Cutting planes from counting electrons and coupling spins: 8 electrons in 7 orbitals of thioketene with its C2–S bond stretched to 4.00 Å

Thioketene (C₂H₂S, SMILES C=C=S, with its heavy atoms numbered from the left), with its C2–S bond stretched from 1.56 to 4.00 Å. It lies in the yz plane. Bond lengths in Å: C1–C2 1.29. We keep 8 electrons in 7 atom-centred combinations of RHF/def2-SVP orbitals, and freeze the other 22. They are 1 = sp(C2), 2 = px(C1), 3 = px(C2), 4 = py(S), 5 = px(S), 6 = py(C2), 7 = pz(S).

H = Σ h_pq E_pq + ½ Σ (pq|rs)(E_pq E_rs − δ_qr E_ps), where E_pq = a_p†a_q + b_p†b_q, and a and b annihilate up and down electrons. Our bounds are for this finite model, defined by these rounded integrals, with h_pq = h_qp, (pq|rs) = (qp|rs) = (rs|pq) and all others zero. All energies are in millihartree.
h11 = −2463, h22 = −1695, h33 = −2235, h44 = −2190, h55 = −2190, h66 = −2200, h77 = −2219, h17 = 4, h23 = −128, h25 = 1
(11|11) = 634, (11|22) = 281, (11|33) = 548, (11|44) = 145, (11|55) = 145, (11|66) = 549, (11|77) = 156, (22|22) = 605, (22|33) = 341, (22|44) = 98, (22|55) = 98, (22|66) = 339, (22|77) = 101, (33|33) = 620, (33|44) = 129, (33|55) = 129, (33|66) = 552, (33|77) = 136, (44|44) = 477, (44|55) = 424, (44|66) = 128, (44|77) = 425, (55|55) = 478, (55|66) = 128, (55|77) = 425, (66|66) = 610, (66|77) = 136, (77|77) = 479
(12|12) = 3, (13|13) = 80, (16|16) = 84, (23|23) = 7, (26|26) = 2, (36|36) = 31, (45|45) = 27, (47|47) = 27, (57|57) = 27
(11|17) = −2, (11|23) = −19, (22|23) = −11, (33|17) = −2, (33|23) = −10, (44|17) = −4, (44|23) = −1, (44|35) = −1, (44|46) = −1, (55|17) = −4, (55|23) = −1, (55|35) = −1, (55|46) = −1, (66|17) = −2, (66|23) = −12, (77|17) = −5, (77|23) = −1, (77|35) = −1, (77|46) = −1
(12|13) = −10, (13|57) = 1, (14|47) = −1, (15|57) = −1, (16|47) = 1, (26|36) = −2

How far can a lower bound on the energy E of the lowest singlet be raised by linear inequalities that can be derived by hand, with no new matrix conditions? The variational 2-RDM (two-electron reduced density matrix) lower bound, or bootstrap, is a semidefinite program. Its unknowns are the one- and two-body moments (expectation values), and it minimizes ⟨H⟩ under conditions that the true state meets. The moments that it finds, the minimizer, need not be those of any state. They can be taken real, and averaged over spin rotations and the changes of orbitals' signs that leave H unchanged. We start with the sum rules ⟨N⟩ = 8, ⟨E_pq N⟩ = 8⟨E_pq⟩ and ⟨S²⟩ = 0, and with ⟨O†O⟩ ≥ 0 for every O that removes two electrons (the P condition), adds two (Q) or moves one (G). At each step we try several further conditions, and keep the cheapest that gains at least three quarters as much as the best.

For orbital 1, say, α1 = a1†a1, β1 = b1†b1, α1′ = 1 − α1, n1 = E11, m1 = 2 − n1, q1 = n1 − 1, S1 is its spin, and z1, s1 and d1 project on zero, single and double occupation. A configuration lists the number of electrons in each orbital. The upper bound comes from a trial state, here the lowest singlet eigenvector, at −10666.210. Its main configurations, with their weights rounded down, are 2112200 47.7%, 2202200 13.8%, 2112002 10.1%, 2022200 8.9%, 2110202 7.9%, 2202002 3.0%. Numbers are computed in floating point unless they are called proved. Proved bounds are rounded outwards. Unproved energies and gains can be off by 1 in their last digit, as we round them so that they add up. Working uses the printed numbers, an expectation value given without working uses the unrounded moments, and a 0 may be a small number rounded.

Step 1. P, Q and G give −10671.838, which leaves a gap of 5.628. We show a few of the moments, rounded, in units of 10⁻⁴. We mostly pick ones that differ a lot from the trial state's, or that a test below depends on.
moment | meaning | trial state | minimizer
s7 | pz(S) singly occupied | 29 | 1287
z1 | sp(C2) empty | 230 | 353
q3q7 | excess electrons in px(C2) times excess electrons in pz(S) | 270 | 1126
S1·S3 | spin correlation of sp(C2) and px(C2) | 2 | 253
S5·S6 | spin correlation of px(S) and py(C2) | 0 | −302
S6·S7 | spin correlation of py(C2) and pz(S) | 0 | −456
E61² | a pair from sp(C2) to py(C2) | −2856 | −3216
Against the trial state, the minimizer changes the terms of H that move no electrons by −11.92. Among the others, it saves most on moving a pair from sp(C2) to py(C2) (−3.02), then a pair from sp(C2) to px(C2) (−2.95), then a pair from py(S) to px(S) (−1.07).

To find the numbered tests, we scan thousands of simple inequalities at the minimizer, and pick a few that it breaks, favouring short ones with a large estimated gain.

(1) The spin of py(C2) can't pair fully with py(S), px(S) and pz(S) at once. They have spin j ≤ 3/2, and its product with a spin ½ is at least −(j + 1)/2. So S6·(S4 + S5 + S7) ≥ −(5/4) s6.
⟨(5/4) s6 + S4·S6 + S5·S6 + S6·S7⟩ = (5/4)(538) + (−131) + (−302) + (−456) = −216.5, which is impossible. The trial state gives 0.7.

(2) The spin of px(C2) can couple to sp(C2) only while that holds one electron, and S1·S3 is −¾ in a singlet and ¼ in a triplet. So S1·S3 ≤ ¼ s1.
⟨¼ s1 − S1·S3⟩ = ¼(457) − 253 ≈ −139, which is impossible. The trial state gives 5.5.

(3) X = α2 + α3 − β7 takes integer values, so X(X − 1) ≥ 0.
⟨½X(X − 1)⟩ = ⟨β7 + α2α3 − α2β7 − α3β7⟩ = 3145 + 35 − 1771 − 1695 = −286, which is impossible. The trial state gives 15.1.

A condition's cost is its number of Lagrange multipliers: one for an equation or inequality, and r(r + 1)/2 for each spin block with r rows, which makes 3724 for P, Q and G. Its gain is the rise in the bound when we add it and solve again.
condition | cost | gain
(1) alone | 1 | 0.660
(2) alone | 1 | 1.245
(3) alone | 1 | 0.125
(2) for every choice of orbitals | 42 | 1.499
(3) for every choice of orbitals | 105 | 0.182
We keep (2) alone, and the gap falls to 4.383.

Step 2.
moment | meaning | trial state | minimizer
d6 | py(C2) doubly occupied | 211 | 247
s7 | pz(S) singly occupied | 29 | 1173
S3·S6 | spin correlation of px(C2) and py(C2) | 0 | 185
S6·S7 | spin correlation of py(C2) and pz(S) | 0 | −399
E31² | a pair from sp(C2) to px(C2) | −384 | −641

(4) W = S6·S7 − 3 S3·S6 vanishes unless py(C2) has an unpaired electron. If only orbital 7 has one too, W ≥ −¾, and if only 3 has, W ≥ −¾. If both have, W is −½ in the quartet and ½ ± ½√13 in the doublets. So, rounding down, W ≥ −(11/8) s6.
⟨(11/8) s6 + S6·S7 − 3 S3·S6⟩ = (11/8)(500) + (−399) − 3(185) = −266.5, which is impossible. The trial state gives 1.8.

(5) The spin of px(C2) can couple to py(C2) only while that holds one electron. So S3·S6 ≤ ¼ s6.
⟨¼ s6 − S3·S6⟩ = ¼(500) − 185 = −60, which is impossible. The trial state gives 0.3.

(6) X = α2 + α3 + β6 − 1 takes integer values, so X(X − 1) ≥ 0.
⟨½X(X − 1)⟩ = ⟨1 − α2 − α3 − β6 + α2α3 + α2β6 + α3β6⟩ = 10000 − 5351 − 4596 − 496 + 29 + 190 + 169 = −55, which is impossible. The trial state gives 0.2.

condition | cost | gain
(4) alone | 1 | 0.146
(5) alone | 1 | 0.209
(6) alone | 1 | 0.191
(1) alone | 1 | 0.453
(4), (5) and (6) | 3 | 0.485
(5) for every choice of orbitals | 42 | 0.254
(6) for every choice of orbitals | 105 | 0.263
(3) for every choice of orbitals | 105 | 0.150
(4) for every choice of orbitals | 210 | 0.214
We keep (1) alone, and the gap falls to 3.930.

Step 3.
moment | meaning | trial state | minimizer
s7 | pz(S) singly occupied | 29 | 1004
m1n6 | holes in sp(C2) times electrons in py(C2) | 839 | 1457
S1·S5 | spin correlation of sp(C2) and px(S) | 0 | −374
S3·S6 | spin correlation of px(C2) and py(C2) | 0 | 214
E31² | a pair from sp(C2) to px(C2) | −384 | −623

(7) W = S4·S6 − 3 S3·S6 vanishes unless py(C2) has an unpaired electron. If only orbital 4 has one too, W ≥ −¾, and if only 3 has, W ≥ −¾. If both have, W is −½ in the quartet and ½ ± ½√13 in the doublets. So, rounding down, W ≥ −(11/8) s6.
⟨(11/8) s6 + S4·S6 − 3 S3·S6⟩ = (11/8)(492) + (−185) − 3(214) = −150.5, which is impossible. The trial state gives 0.8.

(8) X = α6 + β6 + α7 − α1′ − β1′ takes integer values, so X(X − 1) ≥ 0.
⟨½X(X − 1)⟩ = ⟨α1′ + β1′ + α1′β1′ − α1′α6 − β1′α6 − α1′β6 − β1′β6 − α1′α7 − β1′α7 + α6β6 + α6α7 + β6α7⟩ = 516 + 516 + 288 − 324 − 405 − 405 − 324 − 497 − 346 + 241 + 134 + 339 = −267, which is impossible. The trial state gives 66. Mixing in 267/333 ≈ 80% of the trial state would repair it, so alone it can close at most that much of the gap.

(9) X = m4 + m5 − q7, or 5 less the electrons in py(S), px(S) and pz(S), takes integer values, so X² ≥ X.
⟨X⟩ = ⟨m4 + m5 − q7⟩ = 2416 + 3502 − (−3913) = 9831
⟨X²⟩ = ⟨1 + m4 + m5 + 2 z4 + 2 z5 − s7 + 2 m4m5 − 2 m4q7 − 2 m5q7⟩ = 10000 + 2416 + 3502 + 2(1105) + 2(1303) − 1004 + 2(1) − 2(2275) − 2(2719) = 9744
⟨½X(X − 1)⟩ = ½(9744) − ½(9831) = −43.5, which is impossible. The trial state gives 1.4.

condition | cost | gain
(7) alone | 1 | 0.010
(8) alone | 1 | 0.042
(9) alone | 1 | 0.100
(7), (8) and (9) | 3 | 0.151
(4), (5) and (6) | 3 | 0.436
(9) for every choice of orbitals | 35 | 0.100
(8) for every choice of orbitals | 105 | 0.048
(6) for every choice of orbitals | 105 | 0.054
(7) for every choice of orbitals | 210 | 0.173
We keep (4), (5) and (6), and the gap falls to 3.494.

Step 4.
moment | meaning | trial state | minimizer
s7 | pz(S) singly occupied | 29 | 1165
m1q7 | holes in sp(C2) times excess electrons in pz(S) | −199 | 643
S1·S5 | spin correlation of sp(C2) and px(S) | 0 | −413
S1·S6 | spin correlation of sp(C2) and py(C2) | 0 | 144
E31² | a pair from sp(C2) to px(C2) | −384 | −641
Against the trial state, the minimizer changes the terms of H that move no electrons by −9.43. Among the others, it saves most on moving a pair from sp(C2) to px(C2) (−2.05), then an electron from sp(C2) to pz(S) (−1.02), then a pair from py(S) to px(S) (−0.99).

(10) The spin of py(C2) can couple to sp(C2) only while that holds one electron. So S1·S6 ≤ ¼ s1.
⟨¼ s1 − S1·S6⟩ = ¼(546) − 144 = −7.5, which is impossible. The trial state gives 7.3. So alone it can close at most 7.5/14.8 ≈ 51% of the gap.

(11) The spin of sp(C2) can't pair fully with py(S), px(S) and pz(S) at once. They have spin j ≤ 3/2. So S1·(S4 + S5 + S7) ≥ −(5/4) s1.
⟨(5/4) s1 + S1·S4 + S1·S5 + S1·S7⟩ = (5/4)(546) + (−31) + (−413) + (−283) = −44.5, which is impossible. The trial state gives 14.9. So alone it can close at most 44.5/59.4 ≈ 75% of the gap.

(12) X = α6 + α7 − α1′ takes integer values, so X(X − 1) ≥ 0.
⟨½X(X − 1)⟩ = ⟨α1′ − α1′α6 − α1′α7 + α6α7⟩ = 546 − 320 − 528 + 126 = −176, which is impossible. The trial state gives 15.

condition | cost | gain
(10) alone | 1 | 0.009
(11) alone | 1 | 0.024
(12) alone | 1 | 0.065
(10), (11) and (12) | 3 | 0.093
(7), (8) and (9) | 3 | 0.378
(12) for every choice of orbitals | 35 | 0.260
(10) for every choice of orbitals | 42 | 0.009
(7) for every choice of orbitals | 210 | 0.005
The last addition has raised the gain of (7), (8) and (9) from 0.151 to 0.378. We keep (7), (8) and (9), and the gap falls to 3.116.

Step 5.
moment | meaning | trial state | minimizer
s7 | pz(S) singly occupied | 29 | 573
z1 | sp(C2) empty | 230 | 282
S1·S7 | spin correlation of sp(C2) and pz(S) | −22 | −172
E31² | a pair from sp(C2) to px(C2) | −384 | −637
E61² | a pair from sp(C2) to py(C2) | −2856 | −2978

(13) W = S1·S7 − 3 S1·S6 vanishes unless sp(C2) has an unpaired electron. If only orbital 7 has one too, W ≥ −¾, and if only 6 has, W ≥ −¾. If both have, W is −½ in the quartet and ½ ± ½√13 in the doublets. So, rounding down, W ≥ −(11/8) s1.
⟨(11/8) s1 + S1·S7 − 3 S1·S6⟩ = (11/8)(139) + (−172) − 3(39) ≈ −98, which is impossible. The trial state gives 18.6. So alone it can close at most 98/116.6 ≈ 84% of the gap.

condition | cost | gain
(13) alone | 1 | 0.054
(10), (11) and (12) | 3 | 0.060
(12) for every choice of orbitals | 35 | 0.056
(13) for every choice of orbitals | 210 | 0.057
We keep (13) alone, and the gap falls to 3.062.

Erdahl's T1 condition is ⟨O†O + OO†⟩ ≥ 0 for any sum O of products of three annihilators. The three-body terms cancel. T2 is like T1, but for products of a creator followed by two annihilators. T2′ extends T2 by letting each of its two squares add its own single annihilators, on any of the same orbitals, to O.
These five additions cost 9, and close 46% of the gap. Leaving out each addition in turn would lose 1.065, 0.000, 0.717, 0.432 and 0.054. So (1) could now be dropped. For comparison, P, Q and G would leave 0.999 with all of T1 at a cost of 6958, or 0.088 with all of T2′ at a cost of 74781. On top of all of T2′, our inequalities would still gain 0.016, so it doesn't imply them all.

For the conditions that we kept, the Lagrange multipliers write H as a constant plus terms with nonnegative expectation values (a sum-of-squares certificate, too long to print). Rounding them and the trial state, checking in exact arithmetic and rounding the result outwards proves −10669.272 ≤ E ≤ −10666.209.
Evaluating the certificate in the trial state shows where the remaining gap is, rounded so as to add up: 0.563 in P, 0.680 in Q, 1.656 in G, 0.085 in (2), 0.004 in (4), (5) and (6), 0.054 in (7), (8) and (9) and 0.020 in (13). The other condition has under 0.001.